Building Bazley's bound for ¹A₁, ³A₁ and ³B₂ in two electrons on charges 1, 1/2 and 1/2 (equilateral triangle, R = 4 bohr)

Two electrons move in the continuum around fixed point charges: X(1), X(2) and X(3) form an equilateral triangle of side R, where R = 4. In atomic units Ĥ = h₁ + h₂ + 1/r₁₂, with h = −∇²/2 − 1/r_X(1) − (1/2)/r_X(2) − (1/2)/r_X(3). Energies omit the Coulomb energy among the centres, (1/4)/4 + 2·(1/2)/4 = 0.3125. The point group is C2v, with X(1) at (0, 0, 1.73), X(2) at (0, 2.00, −1.73) and X(3) at (0, −2.00, −1.73). In each of the sectors ¹A₁ (totally symmetric), ³A₁ and ³B₂ (transforming like y), the levels are E₀ ≤ E₁ ≤ …, with each multiplet counted once. Which configurations carry the lower bound on E₀?

Bounds are rounded outwards (lower ones down, upper ones up). Gaps and percentages come from the printed numbers.

The states of h below −0.099 are counted by the eigenvalues above 1 of its Birman–Schwinger kernel. Expanding that in 1518 Sturmians, with a bound on the rest, shows that eigenvalue number 30 is at most 0.963, so there are only 29: 12×a₁ + 7×b₂ + 7×b₁ + 3×a₂. Gaussian orbitals |i⟩ approximate those, and 4×a₁ + b₂ + 2×b₁ + a₂ more, marked °, allow for correlation. Bounds on their residuals prove h ≥ Σ eᵢ|i⟩⟨i| − 0.099(1 − P), where P projects on all 37. These are the main ones used below, with their radius about the centre of charge, their mean inverse distance from each kind of centre (which shows where they sit) and their e:

orbital | √⟨r²⟩ | ⟨1/r_X(1)⟩ | ⟨1/r_X(2)⟩ | e
1a₁ | 2.30 | 0.96 | 0.27 | −0.7589
2a₁ | 3.21 | 0.36 | 0.44 | −0.4901
1b₂ | 3.68 | 0.28 | 0.40 | −0.4066
3a₁ | 5.6 | 0.29 | 0.18 | −0.2813
2b₂ | 5.1 | 0.26 | 0.25 | −0.2483
4a₁ | 5.6 | 0.24 | 0.24 | −0.2376
3b₂ | 8.1 | 0.15 | 0.17 | −0.1871
7a₁ | 11 | 0.15 | 0.11 | −0.1489
13a₁° | 6.7 | 0.42 | 0.23 | −0.0725
16a₁° | 6.3 | 0.70 | 0.25 | −0.0146

Without repulsion a configuration has its bare energy, the sum of its e. A state with an electron outside P is only known to lie above −0.7589 − 0.099 = −0.8579, a ceiling on every bound from these orbitals. Bazley's projection restores part of the repulsion: by Cauchy–Schwarz, 1/r₁₂ is at least the operator that is (Q r₁₂ Q)⁻¹ on a set Q of configurations and 0 elsewhere, so that replacement lowers every level. A bound is set either by an eigenvalue of the matrix inside Q or by something left outside. Q starts from the lowest configuration. Each later step adds the lowest one outside if that holds the bound down, and otherwise the one that gains most at that step. The first few give a certificate: with their bare energies D on a diagonal and a rounded matrix M ≥ Q r₁₂ Q, completing squares in D + M⁻¹ − x leaves as many negative ones as there are eigenvalues below x. That is done with the exact M⁻¹ and shown rounded, without terms under 0.0005, and rounding M and x can leave it a little below the table's row for the same configurations. The conclusions use each table's last row, and not these short certificates.

¹A₁ has 16·17/2 (a₁⊗a₁) + 8·9/2 (b₂⊗b₂) + 9·10/2 (b₁⊗b₁) + 4·5/2 (a₂⊗a₂) = 227 configurations. From above, 256 correlated Gaussians give −1.0777, which leaves 0.4401 to recover from bare (1a₁)².

added to Q | its bare energy | bound set by | E₀ ≥ | recovered
(1a₁)² | −0.7589 − 0.7589 = −1.5178 | 1a₁ 2a₁ | −1.2490 | 61.1%
1a₁ 2a₁ | −0.7589 − 0.4901 = −1.2490 | Q's matrix | −1.1030 | 94.3%
1a₁ 3a₁ | −0.7589 − 0.2813 = −1.0402 | Q's matrix | −1.1007 | 94.8%
1a₁ 13a₁° | −0.7589 − 0.0725 = −0.8314 | Q's matrix | −1.0993 | 95.1%
(2a₁)² | −0.4901 − 0.4901 = −0.9802 | Q's matrix | −1.0980 | 95.4%
1a₁ 7a₁ | −0.7589 − 0.1489 = −0.9078 | Q's matrix | −1.0969 | 95.6%
(1b₂)² | −0.4066 − 0.4066 = −0.8132 | Q's matrix | −1.0959 | 95.9%
all 227 |  | Q's matrix | −1.0869 | 97.9%

For the first three, with x = −1.102:

rows of M | rows of M⁻¹, to four decimals | diagonal of D + M⁻¹ − x
2.29  −0.61  −0.54 | 0.4659  0.0702  0.0448 | 0.0501
−0.61  3.80  0.39 | 0.0702  0.2759  −0.0139 | 0.1289
−0.54  0.39  5.01 | 0.0448  −0.0139  0.2055 | 0.2673

The quadratic form is about 0.267(v₃ + 0.167v₁ − 0.052v₂)² + 0.128(v₂ + 0.566v₁)² + 0.0016v₁². Outside Q nothing is below 1a₁ 4a₁ at −0.9965, so E₀ ≥ −1.102, against the table's −1.1007.

³A₁ has 16·15/2 (a₁⊗a₁) + 8·7/2 (b₂⊗b₂) + 9·8/2 (b₁⊗b₁) + 4·3/2 (a₂⊗a₂) = 190 configurations. From above, 256 correlated Gaussians give −1.0067, which leaves 0.2423 to recover from bare 1a₁ 2a₁.

added to Q | its bare energy | bound set by | E₀ ≥ | recovered
1a₁ 2a₁ | −0.7589 − 0.4901 = −1.2490 | 1a₁ 3a₁ | −1.0402 | 86.2%
1a₁ 3a₁ | −0.7589 − 0.2813 = −1.0402 | Q's matrix | −1.0185 | 95.1%
2a₁ 3a₁ | −0.4901 − 0.2813 = −0.7714 | Q's matrix | −1.0169 | 95.8%
2a₁ 13a₁° | −0.4901 − 0.0725 = −0.5626 | Q's matrix | −1.0161 | 96.1%
2a₁ 4a₁ | −0.4901 − 0.2376 = −0.7277 | Q's matrix | −1.0153 | 96.5%
2a₁ 7a₁ | −0.4901 − 0.1489 = −0.6390 | Q's matrix | −1.0146 | 96.7%
1a₁ 16a₁° | −0.7589 − 0.0146 = −0.7735 | Q's matrix | −1.0139 | 97.0%
all 190 |  | Q's matrix | −1.0092 | 99.0%

For the first three, with x = −1.019:

rows of M | rows of M⁻¹, to four decimals | diagonal of D + M⁻¹ − x
4.35  −0.27  −0.55 | 0.2333  0.0137  0.0203 | 0.0033
−0.27  5.17  −0.38 | 0.0137  0.1950  0.0124 | 0.1738
−0.55  −0.38  6.58 | 0.0203  0.0124  0.1544 | 0.4020

The quadratic form is about 0.402(v₃ + 0.050v₁ + 0.031v₂)² + 0.173(v₂ + 0.075v₁)² + 0.0013v₁². Outside Q nothing is below 1a₁ 4a₁ at −0.9965, so E₀ ≥ −1.019, against the table's −1.0169.

³B₂ has 16·8 (a₁⊗b₂) + 9·4 (b₁⊗a₂) = 164 configurations. From above, 256 correlated Gaussians give −0.9326, which leaves 0.2329 to recover from bare 1a₁ 1b₂.

added to Q | its bare energy | bound set by | E₀ ≥ | recovered
1a₁ 1b₂ | −0.7589 − 0.4066 = −1.1655 | 1a₁ 2b₂ | −1.0072 | 68.0%
1a₁ 2b₂ | −0.7589 − 0.2483 = −1.0072 | 1a₁ 3b₂ | −0.9460 | 94.2%
1a₁ 3b₂ | −0.7589 − 0.1871 = −0.9460 | Q's matrix | −0.9423 | 95.8%
1b₂ 3a₁ | −0.4066 − 0.2813 = −0.6879 | Q's matrix | −0.9407 | 96.5%
2a₁ 2b₂ | −0.4901 − 0.2483 = −0.7384 | Q's matrix | −0.9400 | 96.8%
1b₂ 13a₁° | −0.4066 − 0.0725 = −0.4791 | Q's matrix | −0.9394 | 97.1%
1b₂ 7a₁ | −0.4066 − 0.1489 = −0.5555 | Q's matrix | −0.9389 | 97.3%
all 164 |  | Q's matrix | −0.9361 | 98.5%

For the first four, with x = −0.942:

rows of M | rows of M⁻¹, to four decimals | diagonal of D + M⁻¹ − x
4.47  −0.40  −0.87  −0.60 | 0.2329  0.0190  0.0244  0.0200 | 0.0094
−0.40  5.04  −0.02  −0.10 | 0.0190  0.2000  0.0024  0.0045 | 0.1348
−0.87  −0.02  8.14  0.20 | 0.0244  0.0024  0.1255  −0.0015 | 0.1215
−0.60  −0.10  0.20  6.84 | 0.0200  0.0045  −0.0015  0.1481 | 0.4022

The quadratic form is about 0.402(v₄ + 0.050v₁ + 0.011v₂ − 0.004v₃)² + 0.135(v₂ + 0.139v₁ + 0.018v₃)² + 0.121(v₃ + 0.199v₁)² + 0.0009v₁². Outside Q nothing is below 2a₁ 1b₂ at −0.8967, so E₀ ≥ −0.942, against the table's −0.9407.

Taking out of the full Q every configuration with an orbital of one symmetry lowers the bounds by:

orbitals | ¹A₁ | ³A₁ | ³B₂
a₁ | 0.4309 (to bare (1a₁)²) | 0.2398 (to bare 1a₁ 2a₁) | 0.2294 (to bare 1a₁ 1b₂)
b₂ | 0.0028 | 0.0009 | 0.2294 (to bare 1a₁ 1b₂)
b₁ | 0.0030 | 0.0006 | 0.0006
a₂ | 0.0001 | under 0.0001 | 0.0006

The full bounds took 21 s. In the vector that attains each (uncertified), the slack comes from the projected repulsion and from replacing h by e. Those two parts reach from the unrounded bound up to that vector's own true energy, and so need not add up to the gap to the Gaussians' upper bound. That gap is also given relative to the ionization energy (the ion's ground energy, from a separate trial function, less this level's upper bound: −0.759 + 1.077 = 0.318 for ¹A₁, −0.759 + 1.006 = 0.247 for ³A₁, −0.759 + 0.932 = 0.173 for ³B₂).

sector | leading weights | true − projected repulsion | ⟨h₁ + h₂⟩ − bare | gap
¹A₁ | (1a₁)² 0.669, 1a₁ 2a₁ 0.265, 1a₁ 3a₁ 0.040 | 0.3346 − 0.3234 = 0.0112 | 0.0020 | 0.0092 (2.9%)
³A₁ | 1a₁ 2a₁ 0.944, 1a₁ 4a₁ 0.025, 1a₁ 5a₁ 0.011 | 0.2241 − 0.2225 = 0.0016 | 0.0016 | 0.0025 (1.0%)
³B₂ | 1a₁ 1b₂ 0.923, 1a₁ 3b₂ 0.046, 1a₁ 2b₂ 0.019 | 0.2159 − 0.2113 = 0.0046 | 0.0009 | 0.0035 (2.0%)